Hydrogen in a spherical cavity with a metal wall: local-energy bounds

In atomic units, H = −½∇² − 1/r + 0.5 − 1/(4 − r²) acts in the 3D continuum region r < 2, with ψ = 0 at r = 2. The last two terms are the potentials of the charge that the nucleus and the electron induce on the grounded wall. Bound E, the lowest level with ℓ = 3, from both sides. Levels are counted within that sector.

Bounds are rounded outwards (lower ones down, upper ones up). Gaps come from the printed numbers.

Put r = 2x and write the radial function as r³ f(x). On 0 < x < 1,
  Hf = [−(x − x³)f″ − (8 − 8x²)f′ − (4 − 2x − 4x² + 4x³)f]/(8x − 8x³).
The boundary condition is f(1) = 0. If f > 0 inside, E lies between the extremes of the local energy e = Hf/f (Barta). For e to stay finite, f needs f′(0) = −½f(0) (the cusp) and f″(1) = −7f′(1).

For f = a₀ + a₁x + a₂x² + a₃x³ that means a₀ + 2a₁ = 0, a₀ + a₁ + a₂ + a₃ = 0 and 7a₁ + 16a₂ + 27a₃ = 0, so f = 22 − 11x − 34x² + 23x³ = (1 − x)(22 + 11x − 23x²). Then e = (175 + 206x + 11x² − 23x³)/(44 + 66x − 24x² − 46x³), which is least near x = 0.17 and greatest at x = 1, so 3.87 ≤ E ≤ 9.225.

Degree 4 allows:
  f = (1 − x)(6 + 3x − 11x² + 4x³) = 6 − 3x − 14x² + 15x³ − 4x⁴,
  f′ = −3 − 28x + 45x² − 16x³,
  f″ = −28 + 90x − 48x²,
  (8x − 8x³)·Hf = 276x − 400x² − 200x³ + 452x⁴ − 68x⁵ − 76x⁶ + 16x⁷,
  e = (69 + 38x − 43x² − 11x³ + 4x⁴)/(12 + 18x − 16x² − 14x³ + 8x⁴).
Expand both polynomials in x^j(1 − x)^(4 − j):
j | numerator | denominator | ratio
0 | 69 | 12 | 5.75
1 | 314 | 66 | 4.76
2 | 485 | 110 | 4.41
3 | 293 | 56 | 5.23
4 | 57 | 8 | 7.13
The denominators are positive, so f has no other zero and e is a weighted mean of the ratios. Rows 2 and 4, rounded outwards, prove 4.40 ≤ E ≤ 7.13.

Degree 6 does better:
  f = (1 − x)(22 + 11x − 35x² − 19x³ + 40x⁴ − 13x⁵) = 22 − 11x − 46x² + 16x³ + 59x⁴ − 53x⁵ + 13x⁶,
  f′ = −11 − 92x + 48x² + 236x³ − 265x⁴ + 78x⁵,
  f″ = −92 + 96x + 708x² − 1060x³ + 390x⁴,
  (8x − 8x³)·Hf = 916x − 318x² − 3712x³ + 3316x⁴ + 2160x⁵ − 3166x⁶ + 592x⁷ + 264x⁸ − 52x⁹,
  e = (458 + 757x − 800x² − 699x³ + 482x⁴ + 80x⁵ − 26x⁶)/(88 + 132x − 96x² − 216x³ + 84x⁴ + 108x⁵ − 52x⁶).
Expand both polynomials in x^j(1 − x)^(6 − j):
j | numerator | denominator | ratio
0 | 458 | 88 | 5.205
1 | 3505 | 660 | 5.311
2 | 9855 | 1884 | 5.231
3 | 12831 | 2480 | 5.174
4 | 8025 | 1500 | 5.350
5 | 2280 | 432 | 5.278
6 | 252 | 48 | 5.250
Rows 3 and 4, rounded outwards, prove 5.173 ≤ E ≤ 5.350. Subdivision sharpens that to 5.204 ≤ E ≤ 5.282, with e least at x = 0.

The next level in the sector is Δ ≈ 7.28 higher. Polynomials fitted to flatten e about a numerical solution's energy, checked exactly, give:
degree | lower | upper | gap/Δ | seconds
5 | 5.00 | 5.49 | 0.067 | 0.007
7 | 5.256 | 5.278 | 0.0030 | 0.009
9 | 5.26737 | 5.26780 | 5.9e-5 | 0.01
11 | 5.2675870 | 5.2675931 | 8.4e-7 | 0.02

At E ≈ 5.268 the eigenfunction's series begins 1 − 0.5x − 2.12x² + 0.952x³ + 1.80x⁴ − 0.740x⁵, and f/22 begins 1 − 0.5x − 2.09x² + 0.727x³ + 2.68x⁴ − 2.41x⁵. The printed f of degree 6 has ⟨r⟩ ≈ 1.378, against 1.377 for the eigenfunction (both uncertified). Its bounds are 0.011 Δ apart, while its mean energy is only 2.6e-6 Δ above E (from unrounded values).

Local-energy bounds on the lowest level at four values of ℓ:
ℓ | lower | upper
0 | 0.0226 | 0.0227
1 | 1.6303 | 1.6304
2 | 3.3127 | 3.3128
3 | 5.2675 | 5.2676
So E lies above the lowest levels of ℓ = 0, 1 and 2.